Slowest relaxation of a stirred mixture of 3 species

N particles react by
2A ⇌ 2B, k = 1 forward, 1 back
A + B ⇌ 2C, k = 2 forward, 2 back
A + C ⇌ 2B, k = 1 forward, 1 back
at rates k·nn′/N, or k·n(n − 1)/N for like reactants. Bound the master equation's least nonzero decay rate Δ, over all compositions, as N → ∞.

All bounds are rounded outwards (lower ones down, upper ones up). The percentage width comes from the printed bounds.

Write dp/dt = −Hp/N. Detailed balance holds at A:B:C = 1:1:1, so H is similar to a sum of positive terms hᵢⱼ, one for each pair of particles. Two particles: H = [[2,0,−2], [0,1,−2], [−2,−1,4]] on AA,AC,BB; H = [[2,−4], [−2,4]] on AB,CC; and H = 0 on any other pair. So a pair term has norm 6.

Upper bounds. The fractions obey a′ = −2a² − 2ab − ac + 3b² + 2c², b′ = 2a² − 2ab + 2ac − 4b² + 2c², c′ = 4ab − ac + b² − 4c². Near an equilibrium, linear observables are eigenfunctions up to an error of order 1/√N, so each nonzero eigenvalue x of the linearized dynamics is at least Δ. Its matrix is minus the Jacobian. For example, by composition A:B:C,
1:1:1 has [[7,−4,−3], [−4,10,−6], [−3,−6,9]]/3, x(3x² − 26x + 54) = 0, so Δ ≤ (13 − √7)/3 ≤ 3.4515.

Lower bounds. H² sums products of pair terms that coincide (≥ 0), share one particle (T) or are disjoint (R ≥ 0). If T + tR ≥ κH for n particles and some fixed t, averaging over the n-subsets of N particles gives T + tR(n − 3)/(N − 3) ≥ κH(N − 2)/(n − 2). For large N the left side is at most H², so Δ ≥ κ/(n − 2). For n = 3, κ is the least generalized eigenvalue away from the zero mode. On the class of connected states on which H acts:
AAA,AAB,AAC,ABB,ABC,ACC,BBB,BBC,BCC,CCC: H = [[6,0,0,−2,0,0,0,0,0,0], [0,6,0,0,0,−4,−6,0,0,0], [0,0,4,−2,0,0,0,−2,0,0], [−6,0,−2,8,0,0,0,0,−4,0], [0,0,0,0,3,0,−6,0,0,−12], [0,−4,0,0,0,6,0,−2,0,0], [0,−2,0,0,−1,0,12,0,0,0], [0,0,−2,0,0,−2,0,4,0,0], [0,0,0,−4,0,0,0,0,4,0], [0,0,0,0,−2,0,0,0,0,12]], T = [[24,0,0,−16,0,0,0,0,8,0], [0,32,0,0,4,−24,−72,8,0,0], [0,0,10,−14,0,0,0,−4,8,0], [−48,0,−14,50,0,0,0,4,−24,0], [0,8,0,0,24,0,−60,0,0,−108], [0,−24,0,0,0,26,24,−10,0,0], [0,−24,0,0,−10,8,96,0,0,12], [0,8,−4,4,0,−10,0,2,0,0], [24,0,8,−24,0,0,0,0,8,0], [0,0,0,0,−18,0,12,0,0,96]], κ(κ³ − 7κ² − 6κ + 56)(κ⁵ − 19κ⁴ + 96κ³ + 22κ² − 732κ + 192) = 0, κ = −2.727
That proves nothing.

Lower bounds on Δ as n grows. Knabe's version uses only the n-particle gap ε and the pair term's norm, and the other columns are κ/(n − 2):
n | largest matrix | gap ε of H ≥ | Knabe (ε − 6)/(n − 2) | t = 0 | t = 1 | t = 100 | seconds
3 | 10 | 0.264 | none | fails (≈ −2.7) | fails (≈ −2.7) | fails (≈ −2.7) | 0.01
4 | 15 | 1.377 | none | fails (≈ −2.0) | fails (≈ −1.1) | 0.298 | 0.01
5 | 21 | 2.551 | none | fails (≈ −0.82) | fails (≈ −0.083) | 3.427 | 0.01
7 | 36 | 5.885 | none | fails (≈ −0.22) | 0.673 | 3.440 | 0.02
10 | 66 | 13.01 | 0.876 | 0.110 | 1.33 | 3.4452 | 0.03
15 | 136 | 30.86 | 1.91 | 0.308 | 2.20 | 3.4478 | 0.08
25 | 351 | 81.66 | 3.28 | 0.438 | 3.30 | 3.4494 | 0.6

So 3.4494 ≤ Δ ≤ 3.4515, a width of 0.061% of the upper bound. A worst state (uncertified) at n = 25, t = 100 has mean composition 35:32:33%, against 33:33:33% (100% in all before rounding) for the best equilibrium above.